Free energy of a mixed-spin Heisenberg cluster of seven sites

Quantum spins a, b, e, f, g of size 1/2 and c, d of size 1 have H = ΣJ S·S′ = a·g + b·c + b·d + b·e + c·d + c·f + c·g + d·e + d·f + e·f. With ħ and Boltzmann's constant 1, bound F = −T ln Z at T = 2.

Bounds are rounded outwards (lower ones down, upper ones up), and the gaps between them come from the printed numbers.

There are 2⁵ × 3² = 288 states. With X = S(S + 1) = 3/4 and 2, the means mₙ of Hⁿ over them are m₁ = 0, m₂ = ΣJ²XX′/3 = (3×(3/4)² + 6×(3/4)×2 + 2²)/3 = 235/48 and, with four triangles, bcd, bde, cdf and def, m₃ = (2/3)ΣΠ(JX) − ΣJ³XX′/6 = (2/3)(2×3 + 2×9/8) − (235/16)/6 = 293/96. Exact integer traces give the next ones as 46267/768, 65875/768, 12316723/12288, 16632609/8192.

Adding angular momenta, g·(a + c) ≥ −5/4, (b·c + b·d + c·d) ≥ −2, e·(b + d + f) ≥ −3/2 and f·(c + d) ≥ −3/2, so H ≥ −25/4. Parallel spins give the ceiling 19/4.

Z/288 is the mean over the spectrum of φ(x) = exp(−(1/2)x), whose derivatives alternate in sign. A Gauss, Radau or Lobatto rule replaces the spectrum by a few weighted nodes with the same first K moments. It fixes none, one or both of those two ends as nodes, and the others are the roots of an orthogonal polynomial. By Hermite's remainder it overestimates Z if it has a node at −25/4, and otherwise underestimates it.
K = 2: Radau gives (47/422) φ(−25/4) + (375/422) φ(47/60) ≈ 2.535 + 0.601, so F ≥ −13.612.
   Radau gives 0.8217 φ(−235/228) + (235/1318) φ(19/4) ≈ 1.3757 + 0.0166, so F ≤ −11.987.
K = 3: Lobatto gives 0.04528 φ(−25/4) + 0.8225 φ(−0.4193) + 0.1322 φ(19/4) ≈ 1.031 + 1.014 + 0.012, so F ≥ −12.769.
   Gauss, from the roots of 11280x² − 7032x − 55225, gives 0.5697 φ(−1.923) + 0.4303 φ(2.546) ≈ 1.4901 + 0.1205, so F ≤ −12.279.
K = 4: Radau, from the roots of x² − 1.7762x − 3.9928, gives 0.019558 φ(−25/4) + 0.66137 φ(−1.2986) + 0.3191 φ(3.075) ≈ 0.4451 + 1.2660 + 0.0686, so F ≥ −12.479.
   Radau, from the roots of 1327024x² + 2182032x − 3395193, gives 0.35959 φ(−2.6206) + 0.5564 φ(0.9763) + 0.08403 φ(19/4) ≈ 1.3331 + 0.3415 + 0.0078, so F ≤ −12.366.
K = 5: Lobatto, from the roots of x² + 0.6797x − 2.963, gives 0.007995 φ(−25/4) + 0.4556 φ(−2.094) + 0.4629 φ(1.415) + 0.07351 φ(19/4) ≈ 0.182 + 1.298 + 0.228 + 0.007, so F ≥ −12.405.
   Gauss, from the roots of x³ − 0.9681x² − 11.70x + 1.688, gives 0.24645 φ(−3.050) + 0.58099 φ(0.1428) + 0.17256 φ(3.875) ≈ 1.1325 + 0.5410 + 0.0249, so F ≤ −12.385.
K = 6: Radau, from the roots of x³ − 2.14166x² − 9.61709x + 6.37342, gives 0.004055 φ(−25/4) + 0.33476 φ(−2.5686) + 0.5225 φ(0.6043) + 0.1387 φ(4.106) ≈ 0.092 + 1.209 + 0.386 + 0.018, so F ≥ −12.394.
   Radau, from the roots of x³ + 2.0195x² − 6.7889x − 5.9562, gives 0.15097 φ(−3.479) + 0.50731 φ(−0.7685) + 0.28075 φ(2.228) + 0.060970 φ(19/4) ≈ 0.860 + 0.745 + 0.092 + 0.006, so F ≤ −12.390.

Twenty traces took 0.02 s. Gaps are relative to −T ln 288 − F, which is 1.07 at the last row's midpoint.
K | F ≥ | F ≤ | gap
6 | −12.3937 | −12.3900 | 0.35%
7 | −12.39132 | −12.39081 | 0.048%
8 | −12.391012 | −12.390943 | 0.0064%
9 | −12.3909676 | −12.3909597 | 0.00074%
10 | −12.39096276 | −12.39096186 | 8.4×10⁻⁵%
For the lower bound at K = 6, the bond-by-bond floor −41/4 gives −12.3992, and the floor −4.65 from a certified diagonalization gives −12.3921.

The susceptibility has χT = tr M²e^(−H/T)/Z, with M = ΣSᶻ. The same rules bound that trace, on the spectrum weighted by M², and it is divided by the opposite bound on Z. The mean of M² over all states is ΣX/3 = 31/12, that of M²H is (2/9)ΣJXX′ = 235/72, and higher powers of H give 9677/576, 29801/576, 264653/1024, 18649805/18432. With K = 12:
T | F ≥ | F ≤ | χT ≥ | χT ≤
8 | −45.601 | −45.600 | 2.208 | 2.209
4 | −23.227 | −23.226 | 1.899 | 1.900
2 | −12.391 | −12.390 | 1.447 | 1.448
1 | −7.481 | −7.480 | 0.949 | 0.950
1/2 | −5.568 | −5.561 | 0.54 | 0.57